Two spinless fermions in a triple well, in one dimension

Two spinless fermions (ħ = m = 1) move in the continuum on the whole line, in the potential v(x) = −3/cosh²(x + 3) − 3/cosh²(x) − 3/cosh²(x − 3). They have the Gaussian repulsion w(r) = exp(−r²). E is the lowest level, and E′ the second level.

Bounds, including those on v, orbital energies and Onsager's cost, are rounded outwards (lower ones down, upper ones up). Gaps come from the printed numbers.

Cutting the line at ±8 with Neumann conditions can only lower E, and v ≥ −0.001 outside. With one or two particles out there, their repulsion dropped and the rest bounded as below, the energy is at least −2.165 − 0.001 = −2.166 or −2 × 0.001 = −0.002. So a lower bound for |x| < 8 holds on the whole line, up to −2.166.

Inside the cuts, orbitals 1 to 4 have energies of at least −2.1649, −2.0634, −2.0000, −0.8761. Dropping w gives E ≥ −2.1649 − 2.0634 = −4.2283.

Onsager: w is positive definite, so the two particles with countercharges 0.5, 0.5 and 0.5 at −3, 0 and 3 have energy ≥ 0, self-terms included. In place of their repulsion, v gains 0.5w(|x + 3|) + 0.5w(|x|) + 0.5w(|x − 3|), at a cost of ½(2 + 0.5² + 0.5² + 0.5²)w(0) + 0.5w(3) + 0.25w(6) ≤ 1.376. The new levels inside the cuts give E ≥ −1.794 − 1.680 − 1.376 = −4.850, worse than dropping w.

A preliminary trial state gives E ≤ −4.21. Bazley's inequality w ≥ P[P(w + c)⁻¹P]⁻¹P − c holds for any projection P and shift c > 0. If P keeps the orbital products with energy under the cutoff −4.21 + c, all others stay at or above −4.21, and a finite matrix gives the bound. For the orbitals (1,2) alone, ⟨w⟩ ≈ 0.119 − 0.108 ≈ 0.011 would become 1/9.589 − 0.1 ≈ 0.004 at c = 0.1. The cutoff −4.11 keeps (1,2) and (1,3), where 1/(w + 0.1) ≈ [[9.589, 0], [0, 9.371]]. From unrounded entries and orbital energies, H becomes [[−4.2240001, 0], [0, −4.1580910]], which gives −4.225. The best trial state's main configurations in the first eight orbitals have these uncertified weights.
orbitals | energy | in that matrix's lowest state | in the best trial state
(1,2) | −2.1649 − 2.0634 = −4.2283 | 1.0000 | 0.9970
(2,3) | −2.0634 − 2.0000 = −4.0634 | left out | 0.0025
(3,4) | −2.0000 − 0.8761 = −2.8761 | left out | 0.0003
all others | – | under 0.0005 | 0.0002

Rayleigh–Ritz with walls at ±8 gives upper bounds, and gaps are relative to w's effect, 0.00930.
c | cutoff | Neumann states | lower | upper | gap | time
0.1 | −4.11 | 2 | −4.2241 | −4.2174 | 72% | 40 ms
1.5 | −2.71 | 7 | −4.21946 | −4.21861 | 9.1% | 40 ms
3 | −1.21 | 26 | −4.21912 | −4.21878 | 3.7% | 50 ms
5 | 0.79 | 64 | −4.219022 | −4.218938 | 0.90% | 60 ms
10 | 5.79 | 166 | −4.2190040 | −4.2190005 | 0.038% | 70 ms
So −4.2190040 ≤ E ≤ −4.2190005. The trial state has ⟨w⟩ ≈ 0.00799 and largest natural occupations 1.000, 1.000, under 0.001, under 0.001, with 0.68, 0.64 and 0.68 particles nearest to x = −3, 0 and 3.

The same method encloses the other states.
state | bound without w (inside the cuts) | main orbitals and weight | lower | upper | minus E
second level | −4.1649 | (1,3), over 99% | −4.1503024 | −4.1502987 | [0.0686981, 0.0687053]
third level | −4.0634 | (2,3), over 99% | −4.0559619 | −4.0559583 | [0.1630386, 0.1630457]

Other repulsions give:
w | E | E′ − E
0.1 exp(−r²) | [−4.22723, −4.22722] | [0.06400, 0.06402]
0.25 exp(−r²) | [−4.22570, −4.22569] | [0.06478, 0.06480]
0.5 exp(−r²) | [−4.22330, −4.22329] | [0.06608, 0.06610]
1.5 exp(−r²) | [−4.21527, −4.21526] | [0.07128, 0.07130]